The second [3,1]G level of four electrons on a many-valley donor of charge 6, by projecting the repulsion

In an isotropic effective-mass model, four electrons with spin and valley labels are bound to a fixed charge Z = 6. In the continuum and in effective hartree, H = Σᵢ(pᵢ²/2 − 6/rᵢ) + Σᵢ<ⱼ 1/rᵢⱼ. The sector [3,1]G has an orbital function of Young symmetry [3,1] (three electrons can share an orbital, but not four), L = 4 and even parity, with multiplets at E₁ ≤ E₂ ≤ …. Enclose E₂.

Bounds and ranges are rounded outwards (lower ends down, upper ends up), with levels without repulsion and the blocks' levels rounded down. The shares kept and each step's gap come from the printed numbers.

Without repulsion the orbitals lie at −18/n², and [3,1]G begins with 1s³5g at −54.72; 1s³6g at −54.5; 1s³7g at −54.368. So E₂ ≥ −54.5. As Z → ∞ the second level becomes 1s³6g. The hydrogenic Slater integrals of 1s³6g, in units of Z, are F⁰ = 5/8 for 1s²; F⁰ = 0.02778, G⁴ = 1.071×10⁻⁷ for 1s6g.

For a projector P on pair functions, Cauchy–Schwarz gives 1/r₁₂ ≥ P(P r₁₂ P)⁻¹P (Bazley). With a single function this replaces ⟨1/r₁₂⟩ by 1/⟨r₁₂⟩. At Z = 6 the six pairs of 1s³6g [3,1]G are:
pair | number | ⟨1/r₁₂⟩ | ⟨r₁₂⟩ | share kept
1s² [2]S | 3 | F⁰ = 3.750 | 0.3646 | 73%
1s6g [1,1]G | 2 | F⁰ − G⁴/9 = 0.1667 | 7.338 | 82%
1s6g [2]G | 1 | F⁰ + G⁴/9 = 0.1667 | 7.338 | 82%
Summed over pairs, that keeps 8.64 of a repulsion of 11.8.

Let P cover all pairs from 1s, 5g–6g, so that an electron outside this set feels no repulsion. Lower all omitted orbitals of each l to the first of them, written for instance ≥7g (Fox). This comparison Hamiltonian splits into blocks. The inner block, with all four in the set, has 148 states, starting at −45.943 and −45.706. The others have infinitely degenerate levels. Here are the lowest few, one for each symmetry of the core, which is named by its largest component:
1s³ [3]S + ≥7g: −45.772 − 18/49 ≥ −46.140
1s² [2]S + ≥2p, ≥4f: −33.258 − 18/4 − 18/16 ≥ −38.883
The first undercuts −45.706, so E₂ ≥ −46.140.

Next we add hydrogenic shells or compact orbitals r^(l+j) exp(−12r), j = 0, 1, …, whose one-electron levels are also replaced by lower bounds. Compact (1,1) means one s and one p in all. At each step E₂ lies above the lesser of the two block columns, and below full CI in the same orbitals, all verified in interval arithmetic. Gaps are relative to 10.833, the best CI energy's rise above −54.5, and times leave out the integrals and the other moves.
step | added | states | inner block's second level | lowest other block | CI | gap | seconds | other moves tried, and their gaps
1 | 1s, 5g–6g | 148 | −45.706 | [3]S + ≥7g at −46.140 | −42.584 | 33% | 2.2 | –
2 | compact (1,1) | 256 | −44.416 | [3]S + ≥7g at −44.849 | −42.879 | 18% | 0.4 | 7g–8g: 29%
3 | compact (2,2,1) | 1108 | −43.888 | [3]S + ≥7g at −44.322 | −43.211 | 10% | 1.4 | 7g–8g: 14%
4 | 7g–8g | 5772 | −44.077 | [3]S + ≥9g at −44.177 | −43.499 | 6.3% | 3.7 | compact (3,3,2,1): 7.5%
5 | compact (3,3,2,1) | 16861 | −43.899 | [3]S + ≥9g at −43.998 | −43.622 | 3.5% | 7.1 | 9g–10g: 5.5%
6 | compact (5,4,3,2) | 45242 | −43.831 | [3]S + ≥9g at −43.930 | −43.667 | 2.4% | 20 | 9g–10g: 2.8%
Step 4 moves the limiting block's ≥7g to ≥9g, worth 18(1/49 − 1/81) = 0.145, and the bound, now set by [3]S + ≥9g, gains 0.145. The block [3]S + ≥9g still limits the last step. Further shells weren't added, within the limits set on the ladder. Thus −43.930 ≤ E₂ ≤ −43.667, from step 6.

These diagnostics are uncertified, and use unrounded values. The last CI state's repulsion of 9.95 comes mainly from the pair symmetries below. The fourth column is the share that the projection misses in each step's own CI state. The last is how far the second inner level, whichever state that then is, falls if this symmetry's repulsion is dropped.
symmetry | pairs | repulsion | missed at steps 1–6 | fall
[2]S | 3.00 | 9.66 | 27%, 6.6%, 2.9%, 2.9%, 2.0%, 1.6% | 10.3
[1,1]G | 2.00 | 0.185 | 13%, 13%, 13%, 0.29%, 0.29%, 0.29% | 0.225
[2]G | 1.00 | 0.0924 | 13%, 13%, 13%, 0.29%, 0.29%, 0.29% | 0.0986
In all 0.15 is missed, 99% of it in [2]S pairs, against a last gap of 0.263 that includes a drop of 0.099 to the block [3]S + ≥9g. Traces aside, the CI state (in brackets, the inner block's) has 2.997 (2.997) s, 0.003 (0.002) p and 1.000 (1.000) g electrons, and in unscreened orbitals it includes 48% (44%) 1s³7g, 30% (35%) 1s³8g, 16% (15%) 1s³5g and 1.4% (1.3%) 1s³6g.

The [3,1]G continuum starts at the lowest [3]S level of three electrons, which a separate calculation puts in [−43.56, −43.55]. So E₂ is bound by 0.10 to 0.38. Step 6's other eigenvalues put E₁ in [−43.930, −43.725]. With the inner block's next level in place of its second, the best step gives only E₃ ≥ −43.930, which proves no gap above E₂.

Beyond first order, Δ = E₂ + (109/72)Z² − 1.95833Z lies in [−1.180, −0.916]. Projection and CI at other charges give:
Z = 4 (1s, 5g–8g + 14 compact): E₂ in [−17.484, −17.279], Δ in [−1.096, −0.890]
Z = 10 (1s, 5g–8g + 14 compact): E₂ in [−133.038, −132.727], Δ in [−1.233, −0.921]